A lower bound worked in full for triazene (H₂NNNH) with its H1–N1–N2–N3 dihedral at 40°, (4e, 3o)

The model geometry is planar Cs, with these bond lengths in Å: N1–N2 1.32; N2–N3 1.24; N1–H1 1.02; N1–H2 1.01; N3–H3 1.04. Angles: N3–N2–N1 120°, H1–N1–N2 122°, H2–N1–N2 117°, H3–N3–N2 112°. Dihedrals: N3–N2–N1–H1 0°, H3–N3–N2–N1 0°. From there the two halves turn rigidly about N1–N2, until the dihedral H1–N1–N2–N3 is 40°. H is the Coulomb Hamiltonian of 4 electrons in the 3 natural orbitals of a singlet CASSCF/cc-pVDZ solution, with 10 inner orbitals kept full.

Orbitals (main atomic weights):
1: mixed; N2 2s 27%, N3 2s 25%, N2 2p 23%
2: π(N2–N3); N3 2p 54%, N2 2p 41%
3: π*(N2–N3); N2 2p 49%, N3 2p 45%

With E_pq = Σ_σ a†_pσ a_qσ, and leaving out the constant energy of the nuclei and inner orbitals, H = Σ h_pq E_pq + ½ Σ (pq|rs)(E_pq E_rs − δ_qr E_ps). The integrals below, rounded to whole millihartrees (mEh), define this finite model, whose lower bounds say nothing about the continuum. Those not related to them by permutation symmetry are zero.
h₁₁ = −2071, h₂₂ = −1906, h₃₃ = −1619, h₁₂ = −3, h₁₃ = 2, h₂₃ = −33
(11|11) = 552, (22|22) = 529, (33|33) = 566, (11|22) = 469, (11|33) = 503, (22|33) = 534
(12|12) = 38, (13|13) = 63, (23|23) = 172
(11|12) = 1, (11|13) = −4, (11|23) = 1, (12|22) = −1, (12|23) = 7, (13|22) = 4, (13|23) = 1, (13|33) = 3, (22|23) = 24, (23|33) = 4

Enclose its lowest singlet energy E by a trial state and a certificate short enough to check.

Energy bounds are rounded outwards (lower ones down, upper ones up), and floors on eigenvalues are rounded down. Gaps come from the printed energies.

The determinant Φ with occupations |220⟩ has E₀ = 2h₁₁ + 2h₂₂ + (11|11) + (22|22) + 4(11|22) − 2(12|12) = −5073. These orthogonal functions have its spin:
E₃₂²Φ/2, with coupling to Φ (23|23) = 172, lies −2h₂₂ + 2h₃₃ − (22|22) + (33|33) − 4(11|22) + 4(11|33) + 2(12|12) − 2(13|13) = 697 above it
E₃₁²Φ/2, with coupling to Φ (13|13) = 63, lies −2h₁₁ + 2h₃₃ − (11|11) + (33|33) − 4(11|22) + 4(22|33) + 2(12|12) − 2(23|23) = 910 above it
On Φ and these, H − E₀ has the lower triangle [0; 172, 697; 63, 38, 910]. The coefficients 1, −0.23, −0.06 give E ≤ −5073 − 45.4839/1.0565 ≤ −5116.05. Full CI, which is numerically exact, gives E ≤ −5116.062, so the correlation energy E₀ − E is 43.062 mEh.

On 4 electrons, H is a sum over pairs of K = (h + h′)/3 + v, where h and h′ act on the pair's two electrons and v is their repulsion. A singlet has on average 3 singlet and 3 triplet pairs. Each costs at least K's lowest eigenvalue for its spin (the D condition). The normalized pair 11 has 2×(−2071)/3 + 552 = −828.7, and 12 has (−2071 − 1906)/3 + 469 ± 38. Here are K's blocks, as rounded lower triangles, each with a floor on its eigenvalues that was proved by exact elimination.
Singlet 11, 12, 13, 22, 23, 33: [−828.7; 0, −818.7; −4.7, −10.0, −664.0; 38.0, −2.8, 9.9, −741.7; 0, 11.7, 0, 18.4, −469.0; 63.0, 1.4, 5.2, 172.0, −9.9, −513.3] ≥ −843.7
Triplet 12, 13, 23: [−894.7; −10.0, −790.0; 2.3, −2.0, −813.0] ≥ −895.7
So E ≥ −3×843.7 − 3×895.7 = −5218.2, a gap of 237% of the correlation energy.

Holes give the Q condition. The full shell has the Fock elements F₁₁ = −2071 + 552 + 2×469 − 38 + 2×503 − 63 = 324, F₂₂ = −1906 + 529 + 2×469 − 38 + 2×534 − 172 = 419, F₃₃ = −1619 + 566 + 2×503 − 63 + 2×534 − 172 = 786, F₁₂ = −4, F₁₃ = 2 and F₂₃ = −3, and the energy tr(h + F) = −4067. Its 2 holes have −F for h and the same repulsion, and form one singlet pair.
Singlet 11, 12, 13, 22, 23, 33: [−96.00; 7.07, −236.00; −8.49, 4.00, −544.00; 38.00, 4.24, 9.90, −309.00; 0, 9.00, 5.00, 38.18, −499.00; 63.00, 1.41, 1.41, 172.00, 9.90, −1006.00] ≥ −1049.07
So E ≥ −4067 − 1049.07 = −5116.07, which is exact but for rounding, since any state of one pair is allowed.